Orientation of ⁶⁹Ga³⁵Cl in 60 kV/cm and 100 GW/cm²

Treat ⁶⁹Ga³⁵Cl as a rigid linear rotor with B = 4.456 GHz. A static field of 60 kV/cm acts on its dipole of 2.65 D, and a nonresonant laser of 100 GW/cm², polarized along that field, acts on its polarizability anisotropy of 3.4 Å³ (B3LYP/def2-TZVPPD). The coupling is 0.5034 GHz per D·kV/cm and 0.3163 GHz per Å³·GW/cm². In units of B, rounded, with constants dropped and nuclear spin ignored,

H = J² − 18 cos θ − 24.1 cos²θ,

where θ is the angle between axis and field. The angular momentum J has projection M = 0 on the field. Bound the lowest energy E in this sector, and its ⟨cos θ⟩. All claims are about this model, not about experiment.

Bounds, including derived ones and the tabulated min U and max U, are rounded outwards (lower ones down, upper ones up). Slacks come from the printed numbers.

Put c = cos θ and write the state's θ dependence as f(c). Then H takes f to −(1 − c²)f″ + 2cf′ + (−18c − 24.1c²)f. Dropping the derivatives gives E ≥ −42.10, from c = 1. The field-free state f = 1 has ⟨c⟩ = 0 and ⟨c²⟩ = 1/3, so E ≤ −8.03.

For f = exp(∫W dc) the local energy is

U = −18c − 24.1c² + 2cW − (1 − c²)(W′ + W²),

and Barta's inequalities put E between its least and greatest values on [−1, 1]. The least is concave in W, so finding a good polynomial W is a convex problem.

W = 5.3 gives U = −28.09 − 7.4c + 3.99c², with minimum −31.5211 at c = 0.93.

W = 5.5034 − 0.1972c gives U ≈ −30.090212 − 4.822659c + 5.556924c² − 2.170541c³ + 0.038888c⁴, with minima −31.48750 at c = 0.82 and −31.48760 at c = 1.

W = 5.60205 − 0.40096c + 0.10675c² gives U ≈ −30.9820042 − 2.5170041c + 4.7232776c² − 3.979791c³ + 1.345411c⁴ − 0.085605c⁵ + 0.0113956c⁶, with minima −31.484583 at c = 0.7 and −31.484591 at c = 0.95.

In the table, Ritz's upper bound uses a polynomial f of one degree more than W. Degree 25 gives E ≤ −31.48425984, which is 23.5 below the field-free state's energy. Slack is the distance from min U up to that bound, relative to 23.5. The moments are those of the dual optimum, an uncertified distribution on the lowest points of U.

degree of W | min U | slack | max U | Ritz | ⟨c⟩ | ⟨c²⟩ | time
0 | −31.522 | 0.16% | −16 | −20 | 0.910 | 0.828 | 40 ms
1 | −31.4876 | 0.014% | −17 | −27.4 | 0.907 | 0.830 | 50 ms
2 | −31.48460 | 0.0014% | −18 | −30.1 | 0.907 | 0.830 | 80 ms
3 | −31.484310 | 0.00021% | −19 | −31.15 | 0.907 | 0.830 | 100 ms
5 | −31.4842616 | 7.5×10⁻⁶% | −20 | −31.4748 | 0.907 | 0.830 | 200 ms

The state of degree 25 has ⟨c⟩ = 0.907 and ⟨c²⟩ = 0.830. Altogether −31.4842616 ≤ E ≤ −31.48425984, or about −140.3 GHz for ⁶⁹Ga³⁵Cl. Barta's lower bound is closer than Ritz's upper one in every row. The constant W = 18/2 would make U flat, and the bound exact, if the cos²θ coupling were W² ≈ 81.0 in place of 24.1.

E is concave in the coupling x = 18 of cos θ, with slope −⟨cos θ⟩. Lower bounds on either side (each from its own W), with the Ritz bound at x (rounded up), therefore enclose the slope. W of degree 0 gives E ≥ −28.794 at x = 15 and E ≥ −34.255 at 21, so (−28.794 + 31.484)/3 ≤ ⟨cos θ⟩ ≤ (−31.484 + 34.255)/3, or 0.896 ≤ ⟨cos θ⟩ ≤ 0.924. W of degree 1 gives E ≥ −28.772 at x = 15 and E ≥ −34.212 at 21, so (−28.772 + 31.484)/3 ≤ ⟨cos θ⟩ ≤ (−31.484 + 34.212)/3, or 0.9040 ≤ ⟨cos θ⟩ ≤ 0.9094. W of degree 5 gives E ≥ −31.4570662 at x = 17.97 and E ≥ −31.5114579 at 18.03, so (−31.4570662 + 31.4842598)/0.03 ≤ ⟨cos θ⟩ ≤ (−31.4842598 + 31.5114579)/0.03, or 0.90645 ≤ ⟨cos θ⟩ ≤ 0.90661. The mean dipole of ⁶⁹Ga³⁵Cl along the field is between 2.40209 and 2.40252 D.

Gaps and ratios use the printed bounds unless stated. Intermediate decimals and uncertified values are each rounded from full precision. The final lower bound is the table's at degree 5.